Forces and potentials from energy bounds for ¹A₁, ³A₁ and ³B₂ in LiH₃⁴⁺ (60° rhombus, R = 1.5 bohr)

Two electrons move in the continuum around fixed nuclei: Li, H(1), H(2) and H(3) go round a rhombus of side R, whose angle at Li is 60°, where R = 1.5. In atomic units Ĥ = h₁ + h₂ + 1/r₁₂, with h = −∇²/2 − 3/r_Li − 1/r_H(1) − 1/r_H(2) − 1/r_H(3). Energies omit the nuclear repulsion, 3·1/1.5 + 2·3/1.5 + 3/2.598 ≈ 7.155. The point group is C2v, with Li at (0, 0, 0.87), H(1) at (0, 0.75, −0.43), H(2) at (0, 0, −1.73) and H(3) at (0, −0.75, −0.43). In each of the sectors ¹A₁ (totally symmetric), ³A₁ and ³B₂ (transforming like y), the levels are E₀ ≤ E₁ ≤ …, with each multiplet counted once. What does an enclosure of E₀ prove about the exact state?

Bounds are rounded outwards (lower ones and ρ down, upper ones up), and the factor 2λ + 2c − s is rounded up. Relative widths come from the printed numbers.

Certified lower bounds on the levels of h include −6.249 (1a₁), −3.728 (2a₁), −2.985 (1b₂), −2.445 (3a₁), −2.266 (4a₁), −2.019 (2b₂) and −1.512 (3b₂). Their sums bound the levels of Ĥ, as the repulsion is positive. Bazley's projection, 1/r₁₂ ≥ (Q r₁₂ Q)⁻¹ with Q spanned by the pairs of 34 orbitals, restores part of it:

sector | some low configurations without repulsion | Bazley's E₀ ≥ | Bazley's E₁ ≥
¹A₁ | (1a₁)² −12.498, 1a₁ 2a₁ −9.977, 1a₁ 3a₁ −8.694 | −10.953 | −9.239
³A₁ | 1a₁ 2a₁ −9.977, 1a₁ 3a₁ −8.694, 1a₁ 4a₁ −8.515 | −9.344 | −8.189
³B₂ | 1a₁ 1b₂ −9.234, 1a₁ 2b₂ −8.268, 1a₁ 3b₂ −7.761 | −8.577 | −7.698

A normalized ψ of K correlated Gaussians has λ = ⟨Ĥ⟩ and r = (Ĥ − λ)ψ. Even with half its kinetic energy, h is certified to stay above −11.9. So with T the electrons' kinetic energy and any s > 0, Ĥ + c ≥ (T + s)/2 for c = 23.8 + s/2. Given ρ ≤ E₁ and μ ≥ ⟨r|(Ĥ + c)⁻¹|r⟩, the weighted Temple inequality bounds λ − E₀ by ε = μ(ρ + c)/(ρ − λ). Where Bazley's bound on E₀ is closer, ε is the distance to that. The part χ of ψ orthogonal to the exact state lies above ρ and has ⟨χ|Ĥ − E₀|χ⟩ ≤ ε, so ‖χ‖² ≤ b = ε/(ρ − λ) and ⟨χ|T|χ⟩ ≤ τ = 2ε + (2λ + 2c − s)b. By hydrogen's inequality ⟨χ|1/r|χ⟩ ≤ ‖χ‖‖∇χ‖, its 1/r₁₂ is at most √(bτ), and its Σ1/r over both electrons twice that. For an operator A ≥ 0, √⟨A⟩ obeys the triangle inequality, so the exact mean lies between the two values (√⟨ψ|A|ψ⟩ ± √⟨χ|A|χ⟩)², once the larger is divided by 1 − b. Each step is rounded outwards, with μ covering the rounding of λ, and each ± has one more unit in its last digit for the rounding of the root before it.

¹A₁ has ρ = −9.239, s = 5 and c = 26.3. Some smaller bases give:

K | λ | μ | ε | b | τ | √(T in ψ) ± √τ | exact T
32 | −10.81390 | 0.000918 | 0.00995 | 0.00632 | 0.185 | 2.654 ± 0.432 | [4.9, 9.6]
64 | −10.81425 | 9.47×10⁻⁵ | 0.00103 | 0.000654 | 0.0191 | 2.654 ± 0.140 | [6.3, 7.9]
128 | −10.8142893 | 7.69×10⁻⁶ | 0.0000833 | 5.29×10⁻⁵ | 0.00155 | 2.6536 ± 0.0395 | [6.83, 7.26]

At K = 256 (110 s), λ = −10.8142917 and μ = 1.18×10⁻⁶. Rounding up, ε = 0.0000128, b = 0.0000128/1.5752917 = 8.13×10⁻⁶, τ = 2·0.0000128 + 25.98·8.13×10⁻⁶ = 0.000237 and √(bτ) = 4.39×10⁻⁵.

A | mean in ψ | its root ± √(bound in χ) | exact mean | relative width
T | 7.04171 | 2.6536 ± 0.0155 | [6.95, 7.13] | 2.6%
1/r₁₂ | 1.508977 | 1.22840 ± 0.00664 | [1.492, 1.526] | 2.3%
Σ1/r_Li | 5.227899 | 2.28646 ± 0.00939 | [5.185, 5.271] | 1.6%
Σ1/r_H(1) | 1.434274 | 1.19761 ± 0.00939 | [1.411, 1.457] | 3.2%
Σ1/r_H(2) | 0.812734 | 0.90152 ± 0.00939 | [0.795, 0.830] | 4.3%

³A₁ has ρ = −8.189, s = 5 and c = 26.3. Some smaller bases give:

K | λ | μ | ε | b | τ | √(T in ψ) ± √τ | exact T
32 | −9.3280 | 0.00281 | 0.0160 | 0.0141 | 0.441 | 2.427 ± 0.666 | [3.1, 9.8]
64 | −9.32917 | 0.000307 | 0.00488 | 0.00429 | 0.134 | 2.427 ± 0.368 | [4.2, 7.9]
128 | −9.329285 | 3.63×10⁻⁵ | 0.000577 | 0.000507 | 0.0159 | 2.427 ± 0.128 | [5.2, 6.6]

At K = 256 (110 s), λ = −9.3292979 and μ = 4.57×10⁻⁶. Rounding up, ε = 0.0000726, b = 0.0000726/1.1402979 = 6.37×10⁻⁵, τ = 2·0.0000726 + 28.95·6.37×10⁻⁵ = 0.00199 and √(bτ) = 0.000357.

A | mean in ψ | its root ± √(bound in χ) | exact mean | relative width
T | 5.89138 | 2.4272 ± 0.0448 | [5.67, 6.12] | 7.6%
1/r₁₂ | 0.61315 | 0.7830 ± 0.0190 | [0.583, 0.644] | 9.9%
Σ1/r_Li | 3.69203 | 1.9215 ± 0.0269 | [3.58, 3.80] | 6.0%
Σ1/r_H(1) | 1.75301 | 1.3240 ± 0.0269 | [1.68, 1.83] | 8.6%
Σ1/r_H(2) | 1.25173 | 1.1188 ± 0.0269 | [1.19, 1.32] | 10%

³B₂ has ρ = −7.698, s = 5 and c = 26.3. Some smaller bases give:

K | λ | μ | ε | b | τ | √(T in ψ) ± √τ | exact T
32 | −8.5599 | 0.00207 | 0.0171 | 0.0199 | 0.641 | 2.415 ± 0.802 | [2.6, 10.6]
64 | −8.56072 | 0.000279 | 0.00602 | 0.00698 | 0.225 | 2.415 ± 0.476 | [3.7, 8.5]
128 | −8.560828 | 3.88×10⁻⁵ | 0.000837 | 0.000971 | 0.0313 | 2.415 ± 0.178 | [5.0, 6.8]

At K = 256 (110 s), λ = −8.560841 and μ = 7.00×10⁻⁶. Rounding up, ε = 0.000151, b = 0.000151/0.862841 = 0.000176, τ = 2·0.000151 + 30.48·0.000176 = 0.00567 and √(bτ) = 0.000999.

A | mean in ψ | its root ± √(bound in χ) | exact mean | relative width
T | 5.83412 | 2.4154 ± 0.0754 | [5.47, 6.21] | 13%
1/r₁₂ | 0.63278 | 0.7955 ± 0.0318 | [0.58, 0.69] | 17%
Σ1/r_Li | 3.60887 | 1.8997 ± 0.0448 | [3.44, 3.79] | 9.7%
Σ1/r_H(1) | 1.63867 | 1.2801 ± 0.0448 | [1.52, 1.76] | 15%
Σ1/r_H(2) | 0.92380 | 0.9611 ± 0.0448 | [0.83, 1.02] | 21%

The total energy E is E₀ ∈ [λ − ε, λ] plus the centres' own [7.1547, 7.1548]. The virial theorem gives the force on a uniform stretch, −R dE/dR = E + ⟨T⟩:

state | E | E + ⟨T⟩ | dE/dR | the frame tends to
¹A₁ | [−3.6597, −3.6594] | [3.2903, 3.4706] | [−2.32, −2.19] | expand
³A₁ | [−2.1747, −2.1744] | [3.4953, 3.9456] | [−2.64, −2.33] | expand
³B₂ | [−1.4063, −1.4060] | [4.0637, 4.8040] | [−3.21, −2.70] | expand

The exact means are ordered (with overlapping ones in braces) as follows.
T: {³B₂, ³A₁} < ¹A₁
1/r₁₂: {³B₂, ³A₁} < ¹A₁
Σ1/r_Li: {³B₂, ³A₁} < ¹A₁
Σ1/r_H(1): ¹A₁ < {³B₂, ³A₁}
Σ1/r_H(2): {¹A₁, ³B₂} < ³A₁